Pairing of 24 active nucleons in orbits of a spherical Nilsson potential: quasi-spin bounds

Above a frozen core, the model keeps five levels (2s1/2, 0h9/2, 0i13/2, 1f7/2, 1f5/2) at ε = 0, 4, 4.8, 4.9, 8.2 MeV, with room for Ω = 1, 5, 7, 4, 3 time-reversed pairs. All 24 nucleons are paired (seniority 0). With p_j pairs in level j, and S₊ = Σ S_j₊ creating a pair in any state,
H = 8 p₂ + 9.6 p₃ + 9.8 p₄ + 16.4 p₅ − G S₊S₋, G = 2 MeV.
Bound the lowest energy E in this sector.

Bounds are rounded outwards (lower ones down, upper ones up), and the terms that go into them to the safe side. Gaps come from the printed numbers, unless stated otherwise.

The levels are quasi-spins 1/2, 5/2, 7/2, 2, 3/2, with S_j₊S_j₋ = p_j(Ω_j − p_j + 1). The Fermi sea p = (1, 5, 6, 0, 0) gives E ≤ 97.6 − 2·(1·1 + 5·1 + 6·2) = 61.6. The total quasi-spin is ≤ 10, so its Casimir gives S₊S₋ ≤ 12·9 = 108 and E ≥ 97.6 − 2·108 = −118.4. The state φ that attains 108 fills each level to 3/5, and has energy (3/5)·195.6 − 216 ≤ −98.6.

Cauchy–Schwarz. Here the hole ordering S₊S₋ = S₋S₊ + 4 does better. With weights w = 0.07, 0.25, 0.31, 0.21, 0.16 of sum 1, S₋S₊ ≤ Σ S_j₋S_j₊/w_j, so H ≥ Σ f_j(p_j) − 8 with convex f_j:
f₁ = −(2/0.07)(p + 1)(1 − p), increments 28.6
f₂ = 8 p − (2/0.25)(p + 1)(5 − p), increments −16.0, 0, 16.0, 32.0, 48.0
f₃ = 9.6 p − (2/0.31)(p + 1)(7 − p), increments −22.7, −9.8, 3.1, 16.1, 29.0, 41.9, 54.8
f₄ = 9.8 p − (2/0.21)(p + 1)(4 − p), increments −9.2, 9.8, 28.8, 47.9
f₅ = 16.4 p − (2/0.16)(p + 1)(3 − p), increments 3.9, 28.9, 53.9
The 12 smallest increments end at 28.8 (next: 28.9) and give p = (1, 3, 4, 3, 1), so E ≥ 0 − 40 − 58.38 − 8.7 − 33.6 − 8 ≥ −148.7.

Two-level pieces. Write H as a sum of four pieces, each with one step of the spectrum and a share of G, so that E is at least the sum of their minima. With q pairs above level k, a piece is tridiagonal in q, for two quasi-spins that Perron–Frobenius makes maximal.
k | piece | quasi-spins | q | lowest ≥
1 | 8 q − 0.6 S₊S₋ | 1/2, 19/2 | 11 to 12 | 25.35
2 | 1.6 q − 0.3 S₊S₋ | 3, 7 | 6 to 12 | −19.41
3 | 0.2 q − 0.04 S₊S₋ | 13/2, 7/2 | 0 to 7 | −3.54
4 | 6.6 q − 1.06 S₊S₋ | 17/2, 3/2 | 0 to 3 | −103.98
Piece 1 has diagonal (28, 38.4) and off-diagonal −0.6·(√96). Shifted by −25.35, its pivots are 2.65, 0.0085 > 0.
Piece 2 has diagonal (−8.4, −8.6, −7.6, −5.4, −2, 2.6, 8.4) and off-diagonal −0.3·(√336, √560, √648, √600, √440, √216). Shifted by 19.41, its pivots are 11.0, 8.06, 5.56, 3.52, 2.07, 2.87, 21 > 0.
Piece 4 has diagonal (−76.32, −78.2, −75.84, −69.24) and off-diagonal −1.06·(√216, √308, √240). Shifted by 103.98, its pivots are 27.7, 17.0, 7.79, 0.12 > 0.
Summing all four, E ≥ −101.58.

Schur complement. The state φ draws 12 of 20 places without replacement, so its energy variance is (12·8/19)·[2156.16/20 − (195.6/20)²] ≤ 61.44. Orthogonal to φ the quasi-spin is ≤ 9, so S₊S₋ ≤ 11·8 and H ≥ 97.6 − 2·88 = −78.4. The lower root of (−98.64 − E)(−78.4 − E) = 61.44 gives E ≥ −101.33.

Barta. No off-diagonal element of H is positive, so E is at least the least local energy Hψ/ψ of any ψ > 0. With the amplitude Π x_j^p_j on each placement of the 12 pairs, Hψ/ψ = Σ 2ε_j p_j − G[12 + (Σ p_j/x_j)(Σ (Ω_j − p_j) x_j)]. For x = 1, 0.8314, 0.7996, 0.7954, 0.6711, the five lowest of the 185 fillings p and the highest are
(1, 5, 2, 4, 0): 98.4 − 2·(12 + 14.54412·6.0113) ≥ −100.459
(1, 5, 3, 3, 0): 98.2 − 2·(12 + 14.53752·6.0071) ≥ −100.457
(1, 5, 4, 2, 0): 98 − 2·(12 + 14.53092·6.0029) ≥ −100.456
(1, 5, 5, 1, 0): 97.8 − 2·(12 + 14.52431·5.9987) ≥ −100.454
(1, 5, 6, 0, 0): 97.6 − 2·(12 + 14.51771·5.9945) ≥ −100.453
(0, 1, 7, 4, 0): 114.4 − 2·(12 + 14.98609·6.3389) ≥ −99.591
So E ≥ −100.459.

The projected BCS state (S₁₊ + 0.83 S₂₊ + 0.79 S₃₊ + 0.79 S₄₊ + 0.67 S₅₊)¹²|0⟩/12! has a squared norm of about 468, the t¹² coefficient of (1 + t) (1 + 0.6889 t)⁵ (1 + 0.6241 t)⁷ (1 + 0.6241 t)⁴ (1 + 0.4489 t)³. It has ⟨p⟩ ≈ 0.712, 3.13, 4.21, 2.40, 1.55 and, from unrounded values, Σ 2ε_j⟨p_j⟩ ≤ 114.3599 and ⟨S₊S₋⟩ ≥ 107.25922, so E ≤ 114.3599 − 2·107.25922 ≤ −100.158. Barta's least and greatest local energies Hψ/ψ for a converged ψ > 0 (185 components, 20 ms) give −100.162 ≤ E ≤ −100.161, with ⟨p⟩ ≈ 0.712, 3.12, 4.22, 2.40, 1.54. That upper bound is a gain of 161.761 MeV on the sea, of which this projected state misses 0.0019%.

The column G = 2 gives the gap from each lower bound above to −100.161, as a share of that gain. The other two use their own gains, and retuned, unrounded bounds.
method | G = 0.5 | G = 2 | G = 8 | time
Casimir | 46% | 11% | 2.8% | <1 ms
Cauchy–Schwarz | 38% | 30% | 31% | 70 ms
two-level pieces | 8.8% | 0.88% | 0.054% | 90 ms
Schur | 28% | 0.72% | 0.0076% | <1 ms
Barta | 2.9% | 0.18% | 0.011% | 70 ms